16 + 5 unequal charges on the sphere S² with the logarithmic repulsion −ln r

21 classical particles lie on the unit sphere in ℝ³: 16 of kind A with charge q = 1 and 5 of kind B with charge q = 3. A pair at chord distance r has the energy qq′ times −ln r. Enclose the lowest total energy E₀.

Bounds are rounded outwards (lower ones down, upper ones up). Unless stated otherwise, gaps come from the printed bounds, and shares of the gap are rounded so that they add up.

With t = x·y = 1 − r²/2, two unit charges have f(t) = −½ ln(2 − 2t). The zonal polynomials of S² are P₁ = t, P₂ = (3t² − 1)/2, P₃ = (5t³ − 3t)/2, P₄ = (35t⁴ − 30t² + 3)/8, … By the addition theorem, Σ_ij z_i z_j P_k(t_ij) ≥ 0 for any weights z.

First take z = q. Then any h = Σ c_k P_k ≤ f with c₁, c₂, … ≥ 0 gives E₀ ≥ [961c₀ − 61h(1)]/2, as Σq = 31 and Σq² = 61. That is the Delsarte–Yudin problem for M = 961/61 ≈ 15.754 equal particles. If their low multipoles vanished, a particle's partners would have Σ t^j = M⟨t^j⟩ − 1, with the uniform average ⟨t^j⟩, that is −1, 4.2514, −1, 2.1508, −1, 1.2506, … The best h of degree m touches f at the nodes t of their Gauss or Radau rule, with weights w, and proves 30.5 Σ w f. The table uses the unrounded t and w.
m | t (w) | f(t) | lower bound
1 | −0.068 (14.75) | −0.3794 | −170.8
2 | −1 (3.63), 0.236 (11.12) | −0.6931, −0.2117 | −148.6
3 | −0.618 (7.14), 0.448 (7.62) | −0.5871, −0.04974 | −139.37
4 | −1 (1.52), −0.377 (7.16), 0.531 (6.07) | −0.6931, −0.5065, 0.03175 | −136.94
5 | −0.825 (3.43), −0.189 (6.1), 0.570 (5.23) | −0.6475, −0.4330, 0.07547 | −136.20

A single h touches f at the same t for all pairs, whatever their charges. Instead give pairs of the kinds a and b their own h_ab = c_ab + Σ G_k[a, b] P_k ≤ f. If the matrices G_k are positive semidefinite, each multipole term T_k = ½ Σ_ij q_i q_j G_k[a_i, a_j] P_k(t_ij) is nonnegative, and E is a constant plus Σ_pairs qq′(f − h_ab) + Σ T_k. A certificate of degree 4, checked in interval arithmetic, is
h_AA = −0.23011 + 0.6651 P₁ + 0.2874 P₂ + 0.1383 P₃ + 0.0529 P₄
h_AB = −0.23641 + 0.6338 P₁ + 0.2472 P₂ + 0.0962 P₃ + 0.026 P₄
h_BB = −0.24689 + 0.604 P₁ + 0.2127 P₂ + 0.0678 P₃ + 0.0128 P₄
The G_k pass an exact positivity test, with determinants 1.8×10⁻⁵, 2.2×10⁻⁵, 0.00012, 1.1×10⁻⁶. The constant is qq′c_ab for each pair, less ½q² Σ_k G_k[a, a] for each particle:
E₀ ≥ 120 × (−0.23011) + 240 × (−0.23641) + 90 × (−0.24689) − 8 × 1.1437 − 22.5 × 0.8973 = −135.91055.

Semidefinite programs give the best certificates. The middle columns are the dual optimum's nearest shell with at least 0.05 partners, as t (partners), and are uncertified.
degree | A around A | A around B | B around B | lower bound | seconds
1 | 0 (15) | −0.071 (16) | −0.148 (4) | −170.5 | 0.04
2 | 0.331 (11.98) | 0.228 (11.25) | 0.114 (3.38) | −148.2 | 0.06
4 | 0.669 (6.47) | 0.5 (6) | 0.319 (2.4) | −135.90 | 0.1
6 | 0.761 (4.13) | 0.545 (5.73) | 0.304 (2.16) | −134.433 | 0.2
8 | 0.774 (3.49) | 0.583 (5.14) | 0.348 (1.62) | −134.1121 | 0.2
13 | 0.775 (3.12) | 0.585 (5.91) | 0.355 (0.99) | −134.0992 | 0.4
22 | 0.774 (3.05) | 0.585 (6.08) | 0.356 (0.86) | −134.0989 | 0.8

The best of 800 numerical descents (point group C2v) has its nearest pairs in these ranges (up to four in a row).
pairs | t (partners) | energy of all such pairs
A around A | 0.8 to 0.7 (3.13), 0.28 to 0.15 (3.25), 0.05 (0.25), −0.18 to −0.29 (3.25) | −32.8016
A around B | 0.61 to 0.58 (6), 0.2 (0.4), 0.12 to −0.01 (3.6), −0.15 (0.8) | −62.5535
B around B | 0.35 (0.8), −0.13 (0.4), −0.23 (1.6), −0.66 (0.8) | −38.7197
So −134.0989 ≤ E₀ ≤ −134.0748. Relative to the correlation energy (the 47.16 saved over random positions), the gap is 4.5% with a single h of degree 5, and with matrices 77% at degree 1, 30% at 2, 3.9% at 4, 0.76% at 6, 0.079% at 8, 0.052% at 13 and 0.051% at 22.

From unrounded values, the last gap comes from T₈ (23%), f − h on AA pairs (20%), f − h on AB pairs (19%), T₉ (18%) and other terms, each no larger (20% in all). In the degree-22 certificate, the top eigenvectors of G₁, G₂, …, times the charges, weight a B 2.8, 2.41, 1.86, 1.19, 0.43, −0.36, −1.12 times as much as an A, against the charge ratio 3.